Classical Heisenberg spins on the stacked kagome lattice, with J₁, J₁′ and J₂

The infinite stacked kagome lattice consists of the integer points (x, y, z) with x and y not both even, with metric R² = x² + xy + y² + z². Each site has a classical unit vector S in three dimensions, and H = Σ J Sᵢ·Sⱼ, counting each pair once, with couplings labelled by symmetry class.

class | R² | example | pairs per site
1 | 1 | (1,0,0) to (0,1,0), Δz = 0 | 2
1′ | 1 | (1,0,0) to (1,0,1), Δz = ±1 | 1
2 | 2 | (0,1,0) to (1,0,1) | 4

Bound the ground-state energy per site, E₀, for (J₁, J₁′, J₂) = (12, −7, 3), (4, −1, −4), (10, −2, 5) and (−5, 4, −1).

The Luttinger–Tisza method relaxes |S| = 1 on every site to ⟨|S|²⟩ = 1 on average. The energy is then a quadratic form in Fourier modes, so E₀ ≥ min λ(k), where λ is the lowest eigenvalue of Λ = ½ Σ J e^(ik·r), summed over the separations r from one sublattice to another. Here k·r = ux + vy + wz, and the sublattices are those of (0,1,0), (1,0,0) and (1,1,0). The nonzero upper entries are
Λ₁₁ = Λ₂₂ = Λ₃₃ = J₁′ cos w
Λ₁₂ = J₁ cos(u−v) + J₂(cos(u−v+w) + cos(u−v−w))
Λ₁₃ = J₁ cos u + 2J₂ cos u cos w
Λ₂₃ = J₁ cos v + 2J₂ cos v cos w

Symmetric points of the zone, with some exact eigenvalues, are:
k₁ = (0°, 0°, 0°): J₁′ − J₁ − 2J₂ (×2), 2J₁ + J₁′ + 4J₂
k₂ = (90°, 0°, 0°): J₁′ − J₁ − 2J₂, J₁′, J₁ + J₁′ + 2J₂
k₃ = (60°, −60°, 0°): J₁′ − J₁ − 2J₂, (J₁ + 2J₁′ + 2J₂)/2 (×2)
k₄ = (0°, 0°, 180°): 2J₁ − J₁′ − 4J₂, 2J₂ − J₁ − J₁′ (×2)
k₅ = (90°, 0°, 180°): J₁ − J₁′ − 2J₂, −J₁′, 2J₂ − J₁ − J₁′
k₆ = (120°, 60°, 180°): (J₁ − 2J₁′ − 2J₂)/2 (×2), 2J₂ − J₁ − J₁′

For (12, −7, 3), in terms of each class's mean C = ⟨Sᵢ·Sⱼ⟩, the energy per site is E = 24C₁ − 7C₁′ + 12C₂ ≥ −43. A squared sum of the spins a, b, c, … of a cluster is never negative, and averaging it over the cluster's symmetry images constrains these means. Brackets give the classes of its pairs.
On the equilateral triangle a (1,0,0), b (0,1,0), c (1,1,0) [all pairs in class 1], ⟨|a + b + c|²⟩ = 3 + 6C₁, so L₁ = 1 + 2C₁ ≥ 0.
On the triangle a (1,0,0), b (0,1,0), c (1,1,1) [ab in class 1; ac, bc in 2], L₂ = ⟨|a + b + c|²⟩ = 3 + 2C₁ + 4C₂ ≥ 0. So E + 25 = 9L₁ + 3L₂ + 7(1 − C₁′) ≥ 0.
In floating point, λ = −25, −25, −25, 1, 1, 1 at the symmetric points. The least found is −25, at k₁, k₂ and k₃.
Coplanar spins at azimuth k·r + φ on the site at r (one φ for each sublattice), with k = (120°, 60°, 0°), φ = (0°, 180°, 0°), all at polar angle 90° (as whenever none is given), have C = (−1/2, 1, −1/2) and E = −25. So E₀ = −25. Relative to the size of the upper bound, the gaps were 72% (bonds) and 0 (squares). The lower bound used only ⟨|S|²⟩ = 1, so it holds for every mode. The uniform mode has eigenvalue 29, so at magnetization M, E ≥ −25 + 54M², and a field h ≥ 108, which adds −hM, saturates the spins.

For (4, −1, −4), E = 8C₁ − C₁′ − 16C₂ ≥ −25.
On the tetrahedron a (1,0,0), b (0,1,0), c (1,0,1), d (1,1,1) [ab, cd in 1; ac in 1′; ad, bc, bd in 2], ⟨|a + 2b − c − 2d|²⟩ = 10 + 8C₁ − 2C₁′ − 16C₂, so L₃ = 5 + 4C₁ − C₁′ − 8C₂ ≥ 0. So E + 11 = 2L₃ + (1 + C₁′) ≥ 0.
Here λ = −9, −5, −3, −11, −11, −11 at the symmetric points. The least found is −11, at k₄, k₅ and k₆.
Coplanar spins with k = (0°, 0°, 180°), φ = (0°, −120°, 120°) have C = (−1/2, −1, 1/2) and E = −11. So E₀ = −11. The gaps were 127% (bonds) and 0 (squares).

For (10, −2, 5), E = 20C₁ − 2C₁′ + 20C₂ ≥ −42. Better, E + 22 = 5L₁ + 5L₂ + 2(1 − C₁′) ≥ 0.
Here λ = −22, −22, −22, 2, 2, 2 at the symmetric points. The least found is −22, at k₁, k₂ and k₃.
Coplanar spins with k = (120°, 60°, 0°), φ = (0°, 180°, 0°) have C = (−1/2, 1, −1/2) and E = −22. So E₀ = −22. The gaps were 91% (bonds) and 0 (squares).

For (−5, 4, −1), E = −10C₁ + 4C₁′ − 4C₂ ≥ −18.
On the square a (1,0,0), b (0,1,0), c (1,0,1), d (0,1,1) [ab, cd in 1; ac, bd in 1′; ad, bc in 2], ⟨|a − b + c − d|²⟩ = 4 − 4C₁ + 4C₁′ − 4C₂, so L₄ = 1 − C₁ + C₁′ − C₂ ≥ 0. So E + 10 = 4L₄ + 6(1 − C₁) ≥ 0.
Here λ = −10, −3, 1/2, −10, −7, −11/2 at the symmetric points. The least found is −10, at k₁ and k₄.
Collinear spins with k = (0°, 0°, 180°), φ = (0°, 0°, 0°) have C = (1, −1, −1) and E = −10. So E₀ = −10. The gaps were 80% (bonds) and 0 (squares).